Stability against breakup of charges (−2, −2, +3, +3) of masses (5, 5, 1.5, 1) in a plane

Four point charges move in a continuous plane, with H = Σ pᵢ²/2mᵢ + Σᵢ<ⱼ qᵢqⱼ/rᵢⱼ and ħ = 1. Particles 1 to 4 have charges −2, −2, +3, +3 and masses 5, 5, 1.5, 1. E is the bottom of the spectrum, at zero total momentum, with identical particles symmetric in space. Labels such as 13 name groups of particles. Is there a bound state, and by how much?

All bounds are rounded outwards (lower ones down, upper ones up), with T and the required −V rounded up. Percentages come from the printed numbers and, except the first trial function's, are rounded down.

By the HVZ theorem the continuum starts at the lowest breakup into two fragments. A trial energy proves binding only against lower bounds on those. A fragment with no attraction counts as 0, and a pair with attraction −g/r and ν = 1/mᵢ + 1/mⱼ has −2g²/ν. Triples are bounded below by a verified local energy (Barta) or by their pairs. Upper bounds come from Gaussians or from their own breakups. Rounded outwards:
13, 23: g = 6, ν = 13/15, energy [−83.077, −83.076]
14, 24: g = 6, ν = 1.2, energy −60
123: [−118.414, −117.839], at least 41% below its pair 13
124: [−87.448, −86.858], at least 44% below its pair 14
134, 234: [−83.190, −83.076], not shown to be below its pair 13

The breakups, up to symmetry, are:
fragments | their charges | energy
13 + 24 | +1, +1 | [−143.077, −143.076]
123 + 4 | −1, +3 | [−118.414, −117.839]
124 + 3 | −1, +3 | [−87.448, −86.858]
134 + 2 | +4, −2 | [−83.190, −83.076]
12 + 34 | −4, +6 | 0
The lowest is 13 + 24.

A first trial function is exp(−Σ aᵢⱼrᵢⱼ²), with a₁₃ = a₂₃ = 43, a₁₄ = a₂₄ = 6.8 and the rest zero. Its kinetic energy is Σaν ≈ (2 × 43 × 13/15 + 2 × 6.8 × 1.2) ≈ 90.9. Each ⟨1/r⟩ is √(2π/Ω), where Ω is the pair's resistance in a network of conductances aᵢⱼ: Ω₁₂ = 0.04016, Ω₁₃ = Ω₂₃ = 0.02167, Ω₁₄ = Ω₂₄ = 0.08357, Ω₃₄ = 0.08516. The potential energy is 4 × 12.51 − 12 × 17.03 − 12 × 8.671 + 9 × 8.590 ≈ −181.1. The total, about −90.2, is 37% short of −143.077.

Sums of such Gaussians, symmetrized and with every aᵢⱼ locally optimized as a random search adds terms, under a growing cap on their widths, give in ball arithmetic the upper bounds U. Margins are relative, and rounded down.
Gaussians | U | margin below −143.077 | seconds
1 | −111.3 | −22.3% | 0.03
3 | −137.7 | −3.76% | 0.09
8 | −150.7 | 5.32% | 0.3
20 | −154.187 | 7.76% | 1.0
60 | −154.997 | 8.33% | 2.6
200 | −155.062 | 8.37% | 12

U first passes −143.077 with eight Gaussians. The system is bound, by at least 11.9. A separate splitting of H into triples gives E ≥ −193.00, so the binding energy is at most 50.0.

In the last trial state (⟨1/r⟩ is rounded so as to raise the energy, and ⟨r⟩ is uncertified):
pairs | qᵢqⱼ | ⟨1/r⟩ | ⟨r⟩ | ⟨r⟩ of the pair alone
12 | +4 | 12.847 | 0.117 | –
13, 23 | −6 | 21.761 | 0.0968 | 0.0722
14, 24 | −6 | 15.256 | 0.132 | 0.100
34 | +9 | 9.1896 | 0.166 | –
Its potential energy is thus V ≤ −310.10, and its kinetic energy is found to be T ≤ 93.713/m₁ + 93.713/m₂ + 106.01/m₃ + 46.905/m₄. For other masses the same state, best dilated, gives E ≤ −V²/(4T). That proves binding if it's below each breakup whose fragments don't have opposite charges, since a 1/r tail binds any that do. For example:
change | T | E ≤ | those breakups ≥ | verdict
m₁ × 0.8 | 159.75 | −150.48 | −140.68 (14 + 23) | bound
m₁ × 1.25 | 151.32 | −158.87 | −147.10 (13 + 24) | bound
m₃ × 0.8 | 172.74 | −139.17 | −129.68 (13 + 24) | bound
m₃ × 1.25 | 140.93 | −170.58 | −158.19 (13 + 24) | bound
m₄ × 0.8 | 166.79 | −144.13 | −132.74 (13 + 24) | bound
m₄ × 1.25 | 145.69 | −165.01 | −155.08 (13 + 24) | bound
m₁ and m₂ × 0.8 | 164.44 | −146.19 | −136.15 (13 + 24) | bound
m₁ and m₂ × 1.25 | 147.57 | −162.90 | −149.17 (13 + 24) | bound
At the original masses it's enough that −V ≥ 297.91 > √(4 × 155.07 × 143.077). The repulsions add up to at most 134.1 and can only raise thresholds, so they could all be 9.0% stronger.